Boundary terms in a cluster bound for the spinless t–V model on the square bilayer at n = 1/3

Spinless fermions move on an infinite two-dimensional lattice with sites A and B in each cell. Each cell's bonds, with the far end's cell offset in brackets, are of two types:
  α: A–A(1,0), B–B(1,0), A–A(0,1), B–B(0,1)
  β (between the layers): A–B
Each site has five bonds.

  H = Σ_bonds [−t T_ij + V n_i n_j],

with T_ij = c†_i c_j + h.c. and n_i = c†_i c_i. Here t = 1 and V = 6. There are n = 1/3 fermions per site, or 2/3 per cell, and e is the ground-state energy per site.

Take the cluster A00 B00 A01 B01 A02 B02 A11 B11, with sites numbered 1 to 8 in that order. Sites are named by position, so B10 is site B of cell (1,0). Which equalities between the means of equivalent operators raise its lower bound on e most, starting from equal weights?

Bounds are rounded outwards (lower ones down, upper ones up). Gaps and percentages come from the printed numbers.

Averaging a ground state over the lattice's symmetries keeps its energy and gives equivalent terms equal means. All sites are equivalent. So if a cluster operator h has the same total coefficient, for each type of term, as one cell of H − μ Σ n_i, then 2e − (2/3)μ = ⟨h⟩, which is at least the lowest level λ of h over all sectors of particle number. Each bound has its own best μ, and a cluster's means refer to a mixture of the lowest states of h with the right density. The cluster has the bonds α 13 24 35 37 46 48, β 12 34 56 78. Equal weights give
  h = −(2/3)(T_13 + T_24 + T_35 + T_37 + T_46 + T_48) − 0.25(T_12 + T_34 + T_56 + T_78) + 4(n_1 n_3 + n_2 n_4 + n_3 n_5 + n_3 n_7 + n_4 n_6 + n_4 n_8) + 1.5(n_1 n_2 + n_3 n_4 + n_5 n_6 + n_7 n_8) − μ[0.25(n_1 + n_2 + n_3 + n_4 + n_5 + n_6 + n_7 + n_8)],
and e ≥ −0.7952 at μ ≈ 2.13. The largest sector has 70 states. Some of the means that should agree are (uncertified)
  T_12 0.089, T_34 0.005, T_78 0.089;
  n_1 n_2 0.040, n_3 n_4 0.088, n_7 n_8 0.040;
  n_1 0.312, n_3 0.397, n_7 0.312.

Upper bounds come from trial states. Uncorrelated sites, filled at random, have energy 5/3. A Hartree–Fock state in a tripled cell (densities that differ by up to 0.92 on equivalent sites) gives e ≤ −0.1833. Separate strips holding 13/15 of the bonds, in matrix-product states of bond dimension 20, give e ≤ −0.1242. Large domains of trial states with densities 1/4 and 1/2 give e ≤ −0.2697. A gap is the distance from a lower bound to −0.2697, relative to the energy 5/3 + 0.2697 ≈ 1.9364 gained over the uncorrelated sites.

If operators F and G are equivalent in the lattice, a multiple of F − G may be added to h, and the best one forces ⟨F⟩ = ⟨G⟩. Below, operators are averaged over the permutations generated by (1 2)(3 4)(5 6)(7 8) and (1 5)(2 6). For the five types of operator whose means disagree most, among simple ones on up to three orbitals, imposing just the most violated relation gives
  n_3 − n_7, with mean 0.085: e ≥ −0.7876;
  T_78 − T_34, with mean 0.084: e ≥ −0.7928;
  n_3 n_4 − n_7 n_8, with mean 0.048: e ≥ −0.7882;
  n_3 T_24 − n_7 T_48, with mean 0.030: e ≥ −0.7941;
  n_3 T_12 − n_1 T_34, with mean 0.021: e ≥ −0.7929.
Each step below makes such trials and keeps the best, reoptimizing all coefficients. An arrow is a translation, and ~ another symmetry.
step | F | G | their sites | ⟨F⟩, ⟨G⟩ before | both after | lower bound | its rise as a share of the starting gap
1 | n_3 | n_7 | A01 → A11 | 0.397, 0.312 | 0.349 | −0.7876 | 1.4%
2 | n_3 n_4 | n_1 n_2 | A01 B01 → A00 B00 | 0.070, 0.035 | 0.054 | −0.7811 | 1.2%
3 | n_1 T_24 | n_3 T_24 | A00 B00 B01 ~ A01 B00 B01 | 0.147, 0.123 | 0.128 | −0.7733 | 1.5%
4 | T_78 | T_34 | A11 B11 → A01 B01 | 0.176, 0.010 | 0.042 | −0.7671 | 1.2%
5 | T_12 | T_34 | A00 B00 → A01 B01 | 0.123, 0.042 | 0.072 | −0.7631 | 0.8%
6 | n_7 T_28 | n_1 T_28 | A11 B00 B11 ~ A00 B00 B11 | 0.085, 0.066 | 0.074 | −0.7604 | 0.5%
7 | n_7 T_38 | n_3 T_47 | A11 A01 B11 ~ A01 B01 A11 | 0.001, −0.010 | −0.004 | −0.7572 | 0.6%
8 | n_1 T_23 | n_3 T_14 | A00 B00 A01 ~ A01 A00 B01 | −0.002, −0.011 | −0.007 | −0.7517 | 1.0%
9 | n_7 | n_1 | A11 → A00 | 0.339, 0.327 | 0.333 | −0.7511 | 0.1%
10 | n_1 T_24 | n_3 T_48 | A00 B00 B01 ~ A01 B01 B11 | 0.129, 0.117 | 0.126 | −0.7497 | 0.3%
11 | n_1 n_2 | n_7 n_8 | A00 B00 → A11 B11 | 0.052, 0.046 | 0.050 | −0.7495 | 0.04%
12 | n_7 T_48 | n_3 T_48 | A11 B01 B11 ~ A01 B01 B11 | 0.132, 0.125 | 0.126 | −0.7484 | 0.2%

At step 3 the largest mismatch, 0.109 between T_78 and T_34, would have gained 0.0037, against 0.0078 for the one kept. Steps 3, 6, 7, 8, 10 and 12 bring in operators that h did not contain. Rounded to three decimals, which removes steps 6 and 10, the final certificate, at μ = 2.369, adds to h
  0.63(n_3 − n_7) + 2.856(n_3 n_4 − n_1 n_2) + 1.472(n_1 T_24 − n_3 T_24) + 0.282(T_78 − T_34) + 0.565(T_12 − T_34) + 1.233(n_7 T_38 − n_3 T_47) + 2.467(n_1 T_23 − n_3 T_14) + 0.42(n_7 − n_1) + 0.952(n_1 n_2 − n_7 n_8) + 0.736(n_7 T_48 − n_3 T_48).
With 0, 1, 2, … fermions the lowest levels are about 0.00, −2.23, −3.076, −2.99, −3.076, −2.71, −2.77, 7.99, 25.26. The proved minimum gives e ≥ [−3.0762 + 2.369 × 2/3]/2 ≥ −0.7485. A separate certificate, not shown, has less rounded coefficients, and its own minimum over all particle numbers gives −0.7484.

Optimizing the weights of H's terms imposes 8 relations and gives −0.7714. Whole families add to that:
family | more relations | lower bound | share of that gap closed
+ n_k T_ij | 17 | −0.7479 | 4.7%
+ n_k n_i n_j | 5 | −0.7695 | 0.4%
+ the families on up to two orbitals together | 2 | −0.7714 | 0%
+ the families on up to three orbitals together | 24 | −0.7444 | 5.4%
The single families' largest mismatches at the optimized weights are n_1 T_24 0.145 against n_3 T_48 0.120; n_1 n_3 n_4 0.001 against n_1 n_2 n_3 0.0003.
The families T_ij and n_i n_j, with two relations in all, gain next to nothing alone and have no row. The last row took 0.4 s from a warm start, and the twelve chosen relations reach 92% of its gain over their starting point.

The gap 0.4747 of the best bound splits among the terms of H by the difference of their uncertified means:
term | coefficient per site | mean in the bound | in the best trial state | part of the gap
T_ij on α bonds | −2 | 0.45805 | 0.09153 | 0.7330
n_i n_j on α bonds | 12 | 0.00340 | 0.00723 | 0.0460
T_ij on β bonds | −0.5 | 0.05439 | 0.36019 | −0.1529
n_i n_j on β bonds | 3 | 0.05274 | 0.00221 | −0.1516
These approximate parts add up to 0.4745.

Result: −0.7444 ≤ e ≤ −0.2697, a gap of 25%. The lower bound comes from adding the families on up to three orbitals together, by a separate certificate that is not shown. The best single-domain mean-field energy found, −0.1833, is too high by 0.0864 to 0.5611.